Bosons with frustrated hopping on the sawtooth chain at filling 2/3

Each site of the infinite sawtooth chain (a base chain of A sites, with a tip B joined to both ends of each base bond) holds any number of bosons, n = b†b. An A site (1/2 of all) has 2 tip bonds and 2 base bonds, and a B site has 2 tip bonds.
H = Σ_tip K_ij + 2 Σ_base K_ij + Σ u_i, with K_ij = b_i†b_j + h.c. and u = 2n(n − 1).
Bound e, the lowest energy per site at mean density ⟨n⟩ = 2/3.

Bounds and percentage ranges are rounded outwards (lower ends down, upper ends up). Gaps and other percentages come from the printed numbers.

Anderson's bound writes H as a sum of overlapping cluster Hamiltonians h, each at least its lowest level. A chemical potential handles the density: replacing u by v = u + 2.3n shifts e by 23/15. Each h conserves N = Σ n, so small N can be diagonalized (levels at or near the minimum are rounded down, to certified floors). For the tail of large N, h is bounded by a sum of one-site floors, since ±K_ij ≤ n_i + n_j.
A tip bond, from A to B, has h = K₁₂ + (1/6)v₁ + ½v₂. On |0, 2⟩, |1, 1⟩, |2, 0⟩ it is [4.3, √2, 0; √2, 23/15, √2; 0, √2, 43/30]. For N = 0…3 the lowest levels are 0, −0.3043, −0.165, 0.448. For whole n the floor is (1/3)n² − 0.95n ≥ n − 2.85 on A and n² − 0.85n ≥ n − 0.85 on B, so h ≥ N − 3.7, which is at least 0.3 from N = 4 on.
A base bond has h = 2K₁₂ + (1/3)(v₁ + v₂). On |0, 2⟩, |1, 1⟩, |2, 0⟩ it is [43/15, 2√2, 0; 2√2, 23/15, 2√2; 0, 2√2, 43/15]. For N = 0…4 the lowest levels are 0, −1.233, −1.8552, −1.841, −1.181. For whole n the floor is (2/3)n² − 1.9n ≥ n − 47/15 on each end, so h ≥ N − 94/15, which is at least −1.2667 from N = 5 on.
So e ≥ −23/15 − 0.3043 + 1/2 × (−1.8552) ≥ −2.766.

For the star of bonds around an A site, let h be 0.69u + 1.34n at the centre, plus the mean of u + 2.43n + 2K over its 2 tip neighbours, plus the mean of 0.31u + 1.09n + 2K over its 2 base neighbours. For N = 0…6 the lowest levels are 0, −0.938, −1.462, −1.7049, −1.703, −1.472, −1.018, and none is below −0.344 from there to N = 9. For whole n the floor is 1.38n² − 4.04n ≥ 1.2n − 4.96 on the centre, n² − 0.785n ≥ 1.2n − 0.985 on each of 2 tips and 0.31n² − 0.765n ≥ 1.2n − 3.105 on each of 2 tips, so h ≥ 1.2N − 13.14, which is at least −1.14 from N = 10 on. The stars add up to H with u replaced by u + 2.43n, so e ≥ −1.62 + 1/2 × (−1.7049) ≥ −2.473.

Trial states bound e from above. The best Gutzwiller product of one-site states that was found has probabilities P(0), P(1), … ≈ 0.204, 0.498, 0.252, 0.043, 0.003, <0.001, … with |⟨b⟩| = 1.02 on A, and 0.811, 0.188, 0.001, <0.001, … with |⟨b⟩| = 0.41 on B; its phases are optimized over a 4-site cell. From its unrounded amplitudes, on-site energy 0.8032 and hopping −2.1401 give e ≤ −1.336. Products of clusters of 2 and 1 sites, holding 1/2 of the base bonds, give −1.366. Matrix-product states of bond dimension 2, 4, 8 and 12 give −1.427, −1.447, −1.450 and −1.451.

In the table, a cluster's bonds first have equal weights within a class, each with its share of its ends. Then each u, n and bond gets its own weight. The chemical potential is optimized for every entry. Sectors up to the listed N (lower for a row's smaller clusters) are certified one by one. A star's rim is the bonds among its tips. An asterisk means that the tail's floor is reached, so a higher N could do better. Gaps from the reweighted bounds to −1.451 are relative to T = 2.25, the size of the hopping energy in the matrix-product state.
clusters | sites | N ≤ | states in the largest sector | e ≥ (equal) | e ≥ (reweighted) | gap | seconds
bonds | 2, 2 | 24 | 25 | −2.763 | −2.688 | 55% | 0.4
pairs of adjacent bonds of one class | 3, 3, 3 | 10 | 66 | −2.620 | −2.546 | 49% | 0.8
triangles | 3 | 8 | 45 | −1.629 | −1.629 | 7.9% | 0.06
stars | 5, 3 | 13 | 2380 | −2.527 | −2.473 | 45% | 9
stars with their rims | 5, 3 | 13 | 2380 | −1.581 | −1.551* | 4.4% | 8

For the stars with their rims, leaving the weights of n, of u or of the bonds unoptimized gives −1.563, −1.579 or −1.576. With all weights free, also making equivalent sites agree on every P(n) up to n = 4 gives −1.548. Thus −1.548 ≤ e ≤ −1.451, and the Gutzwiller bound is too high by 5.1% to 9.5% of T.

With the hopping scaled by s, using reweighted stars with their rims:
s | e ≥ | Gutzwiller e ≤ | its largest |⟨b⟩|
1/4 | −0.249 | −0.175 | 0.65
1/2 | −0.578 | −0.455 | 0.80
3/4 | −1.030 | −0.846 | 0.92
5/4 | −2.194 (limited by the tail) | −1.913 | 1.11
3/2 | −2.863 (limited by the tail) | −2.542 | 1.13
2 | −4.290 (limited by the tail) | −3.821 | 1.14
As e is concave in s, the true hopping energy at s = 1 is at least (−2.863 + 1.451)/0.5 = −2.824 and at most (−1.451 + 0.578)/0.5 = −1.746.